Seven protons in the 0h11/2 shell with a Gaussian force: bounds on the lowest I = 15/2 level

Seven protons occupy one j = 11/2 orbit, a finite basis of 12 states, as in the simplest model of ¹⁵³Lu on a ¹⁴⁶Gd core. In MeV,
H = −2 n₀ − 1.82 n₂ − 1.52 n₄ − 1.26 n₆ − 1.16 n₈ − 1.34 n₁₀,
where n_J counts the pairs of angular momentum J = 0, 2, …, 10. The pair energies come, scaled and rounded, from an attraction ∝ exp(−r²/μ²) that is the same in all partial waves, with μ = 2 in units of the oscillator length. Bound E, the lowest of the five levels with total spin I = 15/2.

Bounds are rounded outwards (lower ones down, upper ones up), and the certificate's collected terms down. Gaps and percentages come from the printed numbers.

⟨H⟩ depends only on the mean n_J ≥ 0, so minimizing it under any conditions that every state obeys bounds E from below. There are 7·6/2 = 21 pairs, so E ≥ 21·(−2) = −42. Written as a sum over pairs, I² fixes X = 6 n₂ + 20 n₄ + 42 n₆ + 72 n₈ + 110 n₁₀ at I(I + 1) + 7·5·j(j + 1) = 255/4 + 5005/4 = 1315. These sum rules give −34.110, at n₀ = 199/22 and n₁₀ = 263/22.

The square of the rank-k multipole operator (k = 2, …, 11) can't be negative. Recoupled into pairs, it is G_k = 7 + 2 Σ R_k(J) n_J ≥ 0, with R_k(J) = −12{11/2 11/2 J; 11/2 11/2 k} (a 6j symbol). The five holes form pairs too. In a channel of w = 2J + 1 states, reordering the operators counts h_J = n_J + w(1 − 2·7/12) ≥ 0 of them, so n₀ ≥ 1/6, n₂ ≥ 5/6, n₄ ≥ 3/2, n₆ ≥ 13/6, n₈ ≥ 17/6 and n₁₀ ≥ 7/2. With v particles unpaired (the seniority), the quasi-spin Casimir gives n₀ = (7 − v)(7 − v)/24. The levels divide into 2 with v = 3 and 3 with v = 5, so n₀ ≤ 2/3.

Of these 17 inequalities the minimum violates ten. Each step imposes the violated one that raises the bound most. Only the closest runners-up are named, and bounds come from the unrounded minima.
1. G₃ = 7 − (6006 n₀ + 3198 n₂ − 1058 n₄ − 2730 n₆ + 294 n₈ + 2574 n₁₀)/3003 is −21.3 there. Imposing G₃ ≥ 0 gives E ≥ −30.532, at n₂ ≈ 1.48, n₄ ≈ 9.35 and n₁₀ ≈ 10.17. In its place, G₁₁ (which was −11) would give −31.160, G₅ (which was −19) would give −32.604 and n₀ ≤ 2/3 would give −32.834.
2. Imposing n₈ ≥ 17/6 gives E ≥ −29.926, at n₂ ≈ 1.92, n₄ ≈ 7.65, n₈ = 17/6 and n₁₀ ≈ 8.61. In its place, G₄ (which was −10) would give −30.106, n₆ ≥ 13/6 would give −30.377 and G₁₀ (which was −2.1) would give −30.492.
3. G₄ = 7 + (6006 n₀ + 1614 n₂ − 2593 n₄ − 525 n₆ + 2373 n₈ − 2871 n₁₀)/3003 is −4.6 there. Imposing G₄ ≥ 0 gives E ≥ −29.749, at n₀ ≈ 1.94, n₄ ≈ 5.69, n₆ ≈ 2.37, n₈ = 17/6 and n₁₀ ≈ 8.16. In its place, n₆ ≥ 13/6 would give −29.771.
4. Imposing n₀ ≤ 2/3 gives E ≥ −29.717, at n₀ = 2/3, n₂ ≈ 2.36, n₄ ≈ 4.14, n₆ ≈ 2.88, n₈ = 17/6 and n₁₀ ≈ 8.12. In its place, G₇ (which was −2.1) would give −29.737.
Now all 17 hold. For a certificate, subtract the conditions with rounded multipliers, collect terms, and give all 21 pairs the lowest coefficient:
H ≥ H − 0.2121 G₃ − 0.1189 h₈ − 0.04945 G₄ − 0.02455 (2/3 − n₀) − 0.004902 (X − 1315)
≥ 4.93579 − 1.65015 n₀ − 1.65012 n₂ − 1.65007 n₄ − 1.65006 n₆ − 1.65016 n₈ − 1.65015 n₁₀
≥ 4.93579 − 21·1.65016 ≥ −29.718. The unrounded certificate, which isn't printed, proves the stronger −29.717.
Leaving out one group at a time, the linear program falls to −30.621 without the odd-rank G_k, to −29.853 without the hole pairs, to −29.770 without the even-rank G_k and to −29.737 without seniority.

Trial states in this sector bound E from above. One of greatest G₂, with n_J ≈ 0.65, 1.95, 3.52, 3.50, 4.39, 7.00, gives E ≤ −29.065. The best I = 15/2 vector in 26 determinants (9 ms), with n_J ≈ 0.65, 1.98, 3.44, 3.53, 4.40, 6.99, gives E ≤ −29.067. The best vector's excess of 0.651 MeV over −29.718 comes from the certificate's terms (multiplier times value in the unrounded state), led by 0.2121·1.58 for G₃ (51%), 0.1189·1.57 for h₈ (29%) and 0.04945·2.58 for G₄ (20%).

For O of the form a†a†a† (T1) or a†a†a (T2), the three-body terms of O†O + OO† ≥ 0 cancel, which leaves 28 matrix conditions on the n_J, of size ≤ 6. Step 4 violates twelve, above all T2 at rank 5/2. That one implies 67 n₀ + 30 n₂ − 2 n₄ + 26 n₆ + 155 n₈ − 109 n₁₀ ≥ 0, where step 4 has −264, and this cut alone gives −29.470. With all 28, a minimum (uncertified) has n_J ≈ 0.67, 2.35, 3.20, 3.38, 4.19, 7.21.
conditions | E ≥ | gap | time
sum rules | −34.110 | 680% | <1 ms
linear program | −29.717 | 88% | 2 ms
+ T1 | −29.509 | 60% | 20 ms
+ T2 | −29.259 | 26% | 50 ms
Gaps to the upper bound are shares of the 0.742 MeV of binding below −28.325, the mean energy of all states. So −29.259 ≤ E ≤ −29.067 MeV, with the lower bound from the T2 row, whose own certificate isn't printed.

Nearby spins have these numbers of levels, two lower bounds and upper bound.
I | levels | linear program | + T1, T2 | E ≤
7/2 | 4 | −29.952 | −29.503 | −29.352
9/2 | 4 | −29.908 | −29.465 | −29.341
11/2 | 5 | −29.873 | −29.434 | −29.241
13/2 | 4 | −29.791 | −29.343 | −29.070
15/2 | 5 | −29.717 | −29.259 | −29.067
17/2 | 4 | −29.634 | −29.163 | −28.799
19/2 | 4 | −29.541 | −29.055 | −28.873
21/2 | 3 | −29.438 | −28.937 | −28.581
The ground state lies at or below −29.352. Run on all 17 possible spins, listed or not, the linear program leaves I ≤ 21/2 for it, the least bound among the rest being −29.325 at I = 23/2. Adding T1 and T2 leaves I ≤ 11/2, the least bound among the rest being −29.343 at I = 13/2.